Moment hierarchy for the spin-1/2 Heisenberg model on a 2/9-depleted triangular lattice, J = (0.5, −1, 1)

Spins 1/2 sit on an infinite triangular lattice with 2/9 of its sites removed. Its 2D cell has seven sites (A, B1 to B6), and B5(1,0) is B5 shifted by (1,0) cells. Each cell's 15 bonds form three symmetry classes:
class 1, J₁ = 0.5: B1–B5(1,0), B2–B6(−1,1), B3–B4(0,1) (making dimers)
class 2, J₂ = −1: A–B1, A–B2, A–B3, A–B4, A–B5, A–B6 (making six-arm stars)
class 3, J₃ = 1: B1–B3, B1–B6, B2–B3, B2–B5, B4–B5, B4–B6 (making hexagons)
H = Σ J Sᵢ·Sⱼ counts each bond once, with ħ = 1. Bound the ground-state energy per site, e.

Bounds and proved ranges are rounded outwards (lower ends down, upper ends up). Gaps and percentages come from the printed numbers.

Let c₁, c₂, c₃ be the means of ⟨S·S⟩ over each class. Then e = (3/14)c₁ − (6/7)c₂ + (6/7)c₃. Squares give a first bound. Their four-spin terms cancel by S×S = iS, and an unbonded pair is given its extreme S·S.
Let S be B1's spin, and L₁ the spin of B5(1,0), L₂ the spin of A and L₃ the sum over B3, B6. For U = −2.16 S − 0.21 L₁ + 0.44 L₂ − 0.49 L₃ + iS×(0.39 L₁ − 0.9 L₂ + L₃) and V = 1.08 + S·(0.39 L₁ − 0.9 L₂ + L₃),
  0 ≤ U†·U + V² = 4.6656 + 3.1185 S·L₁ − 9.3348 S·L₂ + 6.6168 S·L₃ + 0.158175 L₁² − 0.7113 L₁·L₂ + 0.7908 L₁·L₃ + 0.8011 L₂² − 1.7812 L₂·L₃ + 0.9901 L₃².
On average S·L₁ = c₁, S·L₂ = c₂, S·L₃ = 2c₃, L₁² = 0.75, L₁·L₂ ≥ −0.75, L₁·L₃ ≤ 0.5, L₂² = 0.75, L₂·L₃ = 2c₂ and L₃² ≤ 2, so 3.1185 c₁ − 12.8972 c₂ + 13.2336 c₃ ≥ −1327061/160000.
Multiplying by 0.06477 gives e ≥ −0.53722 + R, with the remainder R = 0.01231 c₁ − 0.0218 c₂ + 0.000003 c₃ (rounded away from zero). Since c₁ ≥ −3/4, c₂ ≤ 1/4 and c₃ ≥ −3/4, R ≥ −0.01469. So e ≥ −0.5520.

Any state bounds e from above. These repeat a unit along the given cell vectors, perhaps with commuting or disjoint gates on top, so that interval arithmetic can evaluate them on the infinite lattice.
optimized unit | repeated by | e ≤
21 unentangled spins | (1,1) (1,−2) | −0.2946
14 spins with 30 commuting gates exp(−iθSᶻSᶻ), one a bond, in local axes | (1,0) (1,−2) | −0.4038
two 14-site clusters | (2,0) (0,2) | −0.4135
two 14-site clusters joined by seven 4-site gates | (2,0) (0,2) | −0.4204

The matrix ⟨P†Q⟩ over any list of operators is positive semidefinite in every state. A ground state averaged over symmetries keeps its energy, so entries can be equated under translations and 12 point operations, and many vanish or coincide by spin symmetries and time reversal. Optimizing over the remaining entries, or moments, is a semidefinite program, whose dual certificate is verified in interval arithmetic. Lists are centred on A and B1, with 1 included, and reach is the sum of an operator's sites' distances from the centre, in bonds. For example, with A, B1, B2 as sites 0 to 2, the matrix's real part, summed over components, includes
P \ Q | S₀ | S₁ | S₂ | iS₀×S₁ | iS₀×S₂
S₀ | 3/4 | c₂ | c₂ | −c₂ | −c₂
S₁ | c₂ | 3/4 | ⟨S₁·S₂⟩ | c₂ | 0
S₂ | c₂ | ⟨S₁·S₂⟩ | 3/4 | 0 | c₂
iS₀×S₁ | −c₂ | c₂ | 0 | 3/8 − (1/2)c₂ | (1/2)⟨S₁·S₂⟩
iS₀×S₂ | −c₂ | 0 | c₂ | (1/2)⟨S₁·S₂⟩ | 3/8 − (1/2)c₂

rung | operators added (how many at each centre) | moments | e ≥ | relative gap to −0.4204 | uncertified c₁, c₂, c₃ | seconds
1 | Sᵢ to reach 1 (7+5) | 7 | −0.8840 | 110% | −0.75, 0.19, −0.66 | <0.1
2 | Sᵢ to reach 4 (49+43) | 67 | −0.8840 | 110% | −0.75, 0.19, −0.66 | <0.1
3 | Sᵢ·Sⱼ on bonds to reach 6 (54+42) | 179 | −0.5830 | 39% | −0.50, 0.03, −0.52 | <0.1
4 | Sᵢ×Sⱼ on bonds to reach 6 (54+42) | 402 | −0.4717 | 12% | −0.29, 0.07, −0.41 | 0.2
5 | rank-2 SᵢSⱼ on bonds to reach 6 (54+42) | 402 | −0.4717 | 12% | −0.29, 0.07, −0.41 | 0.3
6 | products of spins two steps apart to reach 3 (81+54) | 938 | −0.4567 | 8.6% | −0.30, 0.05, −0.41 | 1
7 | three-spin products to reach 3 (108+68) | 1377 | −0.4444 | 5.7% | −0.30, 0.05, −0.40 | 3
8 | Sᵢ·Sⱼ on bonds to reach 8 (96+78); Sᵢ×Sⱼ on bonds to reach 9 (114+108); rank-2 SᵢSⱼ on bonds to reach 8 (96+78); products of spins two steps apart to reach 5 (171+156); three-spin products to reach 5 (156+140) | 4434 | −0.4410 | 4.9% | −0.29, 0.05, −0.40 | 52
Rank 2 is the symmetric traceless part of the tensor product, and pairs two steps apart get all three products. Three-spin products live on connected triples, as Sᵢ(Sⱼ·Sₖ) and Sᵢ·(Sⱼ×Sₖ). The levels of a two-arm star require 2c₃ ≥ −1, but rungs 1, 2 and 3 have −1.32, −1.32 and −1.04. Rung 4 has −0.82.

Starting from rung 7's −0.4444, each group of operators is either dropped or extended by one shell, and the extensions' gains were used to choose rung 8:
operators | e ≥ if dropped | next reach (how many) | moments | e ≥ if extended
Sᵢ | −0.4476 | 5 (67+65) | 1666 | −0.4442
Sᵢ·Sⱼ on bonds | −0.4449 | 7 (84+66) | 1509 | −0.4443
Sᵢ×Sⱼ on bonds | −0.4490 | 7 (84+66) | 1639 | −0.4432
rank-2 SᵢSⱼ on bonds | −0.4444 | 7 (84+66) | 1771 | −0.4444
products of spins two steps apart | −0.4464 | 4 (135+120) | 1863 | −0.4437
three-spin products | −0.4567 | 4 (156+100) | 1805 | −0.4438
Dropping three-spin products costs most, 0.0123 or 51% of that rung's gap. Of the extensions that were run, that of Sᵢ×Sⱼ on bonds gains most, 0.0012 or 5.0% of that rung's gap. Adding Sᵢ·Sⱼ on bonds gained 0.301 at first, but only 0.0005 of that is lost by dropping them now.

Rung 8 raises the −0.5520 worked out above to −0.4410, with a separate certificate that isn't printed. So −0.4410 ≤ e ≤ −0.4204, which is 0.1258 to 0.1464 below the unentangled state's −0.2946. Diagonalizing 14 sites with periods (1,0) (1,−2) gives an uncertified −0.4428, which the lower bound rules out for the infinite lattice. Minimizing and maximizing a mean under rung 7 and e ≤ −0.4204 bounds it too.
symmetry-averaged mean | rung 8, uncertified | best trial state | proved range
c₁ | −0.291 | −0.211 | −0.469 to −0.103
c₂ | 0.046 | 0.035 | −0.003 to 0.093
c₃ | −0.396 | −0.403 | −0.459 to −0.291
S·S on A–B1(−1,0) (2 steps) | −0.060 | not run | −0.265 to 0.133
S·S on A–B1(0,−1) (3 steps) | −0.0002 | not run | −0.203 to 0.201
S·S on A–A(1,0) (3 steps) | −0.259 | not run | ≥ −0.376
S·S on A–B1(0,1) (4 steps) | −0.047 | not run | not run
S·S on A–B1(1,0) (4 steps) | −0.010 | not run | not run

At other values of J₃, rung 7 and a state with commuting gates, its repeating unit and angles chosen afresh for each row, give these bounds, beside the rung's uncertified means:
J₃ | e ≥ | e ≤ | relative gap | c₁ | c₂ | c₃ | S·S on A–B1(−1,0)
0.25 | −0.2765 | −0.2514 | 10% | −0.63 | 0.17 | 0.03 | −0.23
0.5 | −0.2971 | −0.2606 | 14% | −0.50 | 0.10 | −0.24 | −0.15
0.75 | −0.3634 | −0.3268 | 11% | −0.36 | 0.07 | −0.36 | −0.10
1.25 | −0.5321 | −0.4850 | 9.7% | −0.26 | 0.03 | −0.42 | −0.03
1.5 | −0.6239 | −0.5676 | 9.9% | −0.21 | 0.02 | −0.44 | −0.02
2 | −0.8148 | −0.7364 | 11% | −0.14 | 0.01 | −0.45 | −0.0004